Moment hierarchy for the spin-1/2 Heisenberg model on the pendant-spin rutile net, J = (1, 1, 1, 1)

Spins 1/2 sit on the infinite rutile net with one extra site hanging from every site. Its 3D cell has twelve sites (A1, A2, B1 to B4, C1, C2, D1 to D4), and B1(1,−1,0) is B1 shifted by (1,−1,0) cells. Each cell's 18 bonds form four symmetry classes:
class 1, J₁ = 1: A1–B3, A1–B4, A2–B1(1,−1,0), A2–B2 (making three-site paths)
class 2, J₂ = 1: A1–B1, A1–B1(0,0,−1), A1–B2, A1–B2(0,0,−1), A2–B3(0,−1,0), A2–B3(0,−1,1), A2–B4(1,0,0), A2–B4(1,0,1) (making one-dimensional strands)
class 3, J₃ = 1: A1–C1, A2–C2 (to the pendant sites, making dimers)
class 4, J₄ = 1: B1–D1, B2–D2, B3–D3, B4–D4 (to the pendant sites, making dimers)
H = Σ J Sᵢ·Sⱼ counts each bond once, with ħ = 1. Bound the ground-state energy per site, e.

Bounds and proved ranges are rounded outwards (lower ends down, upper ends up), and a tiny safety margin can shift even round values. Gaps and percentages come from the printed numbers.

Let c₁, c₂, c₃, c₄ be the means of ⟨S·S⟩ over each class. Then e = (1/3)c₁ + (2/3)c₂ + (1/6)c₃ + (1/3)c₄. Squares give a first bound. Their four-spin terms cancel by S×S = iS, and an unbonded pair is given its extreme S·S.
Let S be A1's spin, and L₁ the sum over B3, B4, L₂ the sum over B1, B1(0,0,−1), B2, B2(0,0,−1) and L₃ the spin of C1. For U = −2.34 S − 0.2 L₁ − 0.2 L₂ − 0.5 L₃ + iS×(0.4 L₁ + 0.4 L₂ + L₃) and V = 1.17 + S·(0.4 L₁ + 0.4 L₂ + L₃),
  0 ≤ U†·U + V² = 5.4756 + 3.424 S·L₁ + 3.424 S·L₂ + 7.36 S·L₃ + 0.16 L₁² + 0.32 L₁·L₂ + 0.8 L₁·L₃ + 0.16 L₂² + 0.8 L₂·L₃ + L₃².
On average S·L₁ = 2c₁, S·L₂ = 4c₂, S·L₃ = c₃, L₁² ≤ 2, L₁·L₂ ≤ 2, L₁·L₃ ≤ 0.5, L₂² ≤ 6, L₂·L₃ ≤ 1 and L₃² = 0.75, so 6.848 c₁ + 13.696 c₂ + 7.36 c₃ ≥ −9.3456.
Let S be B1's spin, and L₁ the spin of A2(−1,1,0), L₂ the sum over A1, A1(0,0,1) and L₄ the spin of D1. For U = −1.91 S − 0.22 L₁ − 0.22 L₂ − 0.5 L₄ + iS×(0.44 L₁ + 0.44 L₂ + L₄) and V = 0.96 + S·(0.44 L₁ + 0.44 L₂ + L₄),
  0 ≤ U†·U + V² = 3.657675 + 2.9788 S·L₁ + 2.9788 S·L₂ + 5.65 S·L₄ + 0.1936 L₁² + 0.3872 L₁·L₂ + 0.88 L₁·L₄ + 0.1936 L₂² + 0.88 L₂·L₄ + L₄².
On average S·L₁ = c₁, S·L₂ = 2c₂, S·L₄ = c₄, L₁² = 0.75, L₁·L₂ ≤ 0.5, L₁·L₄ ≤ 0.25, L₂² ≤ 2, L₂·L₄ ≤ 0.5 and L₄² = 0.75, so 2.9788 c₁ + 5.9576 c₂ + 5.65 c₄ ≥ −5.793675.
Multiplying by 0.02301 and 0.059 and adding gives e ≥ −0.55687 + R, with the remainder R = 0.00002 c₁ + 0.00003 c₂ − 0.00269 c₃ − 0.00002 c₄ (rounded away from zero). Since c₁ ≥ −3/4, c₂ ≥ −3/4, c₃ ≤ 1/4 and c₄ ≤ 1/4, R ≥ −0.00072. So e ≥ −0.5576.

Any state bounds e from above. These repeat a unit along the given cell vectors, perhaps with commuting or disjoint gates on top, so that interval arithmetic can evaluate them on the infinite lattice.
optimized unit | repeated by | e ≤
twelve unentangled spins | (1,0,0) (0,1,0) (0,0,1) | −0.375 + 10⁻⁶
twelve spins with 18 commuting gates exp(−iθSᶻSᶻ), one a bond, in local axes | (1,0,0) (0,1,0) (0,0,1) | −0.4839
two 12-site clusters | (1,0,0) (0,1,1) (0,1,−1) | −0.4685
one 16-site and one 8-site cluster joined by three 4-site gates | (1,0,0) (0,1,0) (0,0,2) | −0.4875

The matrix ⟨P†Q⟩ over any list of operators is positive semidefinite in every state. A ground state averaged over symmetries keeps its energy, so entries can be equated under translations and 16 point operations, and many vanish or coincide by spin symmetries and time reversal. Optimizing over the remaining entries, or moments, is a semidefinite program, whose dual certificate is verified in interval arithmetic. Lists are centred on A1, B1, C1 and D1, with 1 included, and reach is the sum of an operator's sites' distances from the centre, in bonds. For example, with A1, B3, B1 as sites 0 to 2, the matrix's real part, summed over components, includes
P \ Q | S₀ | S₁ | S₂ | iS₀×S₁ | iS₀×S₂
S₀ | 3/4 | c₁ | c₂ | −c₁ | −c₂
S₁ | c₁ | 3/4 | ⟨S₁·S₂⟩ | c₁ | 0
S₂ | c₂ | ⟨S₁·S₂⟩ | 3/4 | 0 | c₂
iS₀×S₁ | −c₁ | c₁ | 0 | 3/8 − (1/2)c₁ | (1/2)⟨S₁·S₂⟩
iS₀×S₂ | −c₂ | 0 | c₂ | (1/2)⟨S₁·S₂⟩ | 3/8 − (1/2)c₂

rung | operators added (how many at each centre) | moments | e ≥ | relative gap to −0.4875 | uncertified c₁, c₂, c₃, c₄ | seconds
1 | Sᵢ to reach 1 (8+5+2+2) | 15 | −1.1251 | 131% | −0.75, −0.75, −0.75, −0.75 | <0.1
2 | Sᵢ to reach 2 (24+22+8+5) | 78 | −1.1251 | 131% | −0.75, −0.75, −0.75, −0.75 | <0.1
3 | Sᵢ·Sⱼ on bonds to reach 3 (25+22+7+4) | 156 | −0.7404 | 52% | −0.46, −0.46, −0.53, −0.59 | <0.1
4 | Sᵢ×Sⱼ on bonds to reach 3 (25+22+7+4) | 311 | −0.5323 | 9.2% | −0.29, −0.29, −0.41, −0.52 | 0.1
5 | rank-2 SᵢSⱼ on bonds to reach 3 (25+22+7+4) | 311 | −0.5323 | 9.2% | −0.29, −0.29, −0.41, −0.52 | 0.1
6 | products of spins two steps apart to reach 2 (111+69+18+9) | 1031 | −0.5159 | 5.8% | −0.26, −0.26, −0.42, −0.55 | 1
7 | three-spin products to reach 4 (164+100+24+12) | 1226 | −0.5123 | 5.1% | −0.26, −0.26, −0.42, −0.54 | 3
8 | Sᵢ to reach 3 (72+55+24+22); Sᵢ·Sⱼ on bonds to reach 5 (83+63+25+22); Sᵢ×Sⱼ on bonds to reach 5 (83+63+25+22); rank-2 SᵢSⱼ on bonds to reach 5 (83+63+25+22) | 4281 | −0.5075 | 4.1% | −0.26, −0.26, −0.41, −0.54 | 42
Rank 2 is the symmetric traceless part of the tensor product, and pairs two steps apart get all three products. Three-spin products live on connected triples, as Sᵢ(Sⱼ·Sₖ) and Sᵢ·(Sⱼ×Sₖ). The levels of a two-arm star require c₁ + c₄ ≥ −1, but rungs 1, 2 and 3 have −1.50, −1.50 and −1.05. Rung 4 has −0.81.

Starting from rung 7's −0.5123, each group of operators is either dropped or extended by one shell, and the extensions' gains were used to choose rung 8:
operators | e ≥ if dropped | next reach (how many) | moments | e ≥ if extended
Sᵢ | −0.5144 | 3 (72+55+24+22) | 2384 | −0.5100
Sᵢ·Sⱼ on bonds | −0.5124 | 5 (83+63+25+22) | 1864 | −0.5122
Sᵢ×Sⱼ on bonds | −0.5156 | 5 (83+63+25+22) | 2485 | −0.5098
rank-2 SᵢSⱼ on bonds | −0.5123 | 5 (83+63+25+22) | 3123 | −0.5123
products of spins two steps apart | −0.5148 | not run | – | –
three-spin products | −0.5159 | not run | – | –
Dropping three-spin products costs most, 0.0036 or 15% of that rung's gap. Of the extensions that were run, that of Sᵢ×Sⱼ on bonds gains most, 0.0025 or 10% of that rung's gap. Adding Sᵢ·Sⱼ on bonds gained 0.3847 at first, but only 0.0001 of that is lost by dropping them now.

Rung 8 raises the −0.5576 worked out above to −0.5075, with a separate certificate that isn't printed. So −0.5075 ≤ e ≤ −0.4875, which is 0.1125 to 0.1325 below the unentangled state's −0.375. Quantum Monte Carlo on 1152 sites at temperature 1/40 gives an uncertified −0.4953 ± 0.0001, 61% of the way from the lower bound to the upper. Minimizing and maximizing a mean under rung 7 and e ≤ −0.4875 bounds it too.
symmetry-averaged mean | rung 8, uncertified | best trial state | proved range
c₁ | −0.258 | −0.230 | −0.389 to −0.100
c₂ | −0.263 | −0.258 | −0.339 to −0.144
c₃ | −0.405 | −0.394 | not run
c₄ | −0.536 | −0.520 | −0.671 to −0.377
S·S on A1–D3 (2 steps) | 0.203 | not run | ≥ 0.035
S·S on A1–D1 (2 steps) | 0.205 | not run | 0.092 to 0.244
S·S on A1–B3(−1,0,0) (3 steps) | −0.158 | not run | −0.313 to 0.139
S·S on A1–B3(0,0,1) (3 steps) | −0.161 | not run | not run
S·S on A1–D3(−1,0,0) (4 steps) | 0.170 | not run | not run

At other values of the spin S, rung 7 and a state with commuting gates, its repeating unit and angles chosen afresh for each row, give these bounds, beside the rung's uncertified means, all divided by S²:
S | e/S² ≥ | e/S² ≤ | relative gap | c₁ | c₂ | c₃ | c₄ | S·S on A1–D3
1 | −1.7455 | −1.6943 | 3.0% | −1.04 | −1.05 | −1.23 | −1.47 | 0.92
3/2 | −1.6576 | −1.6257 | 2.0% | −1.03 | −1.04 | −1.14 | −1.29 | 0.95
2 | −1.6161 | −1.5929 | 1.5% | −1.03 | −1.03 | −1.10 | −1.21 | 0.96
5/2 | −1.5920 | −1.5737 | 1.2% | −1.02 | −1.02 | −1.08 | −1.16 | 0.97
3 | −1.5762 | −1.5611 | 0.97% | −1.02 | −1.02 | −1.07 | −1.14 | 0.98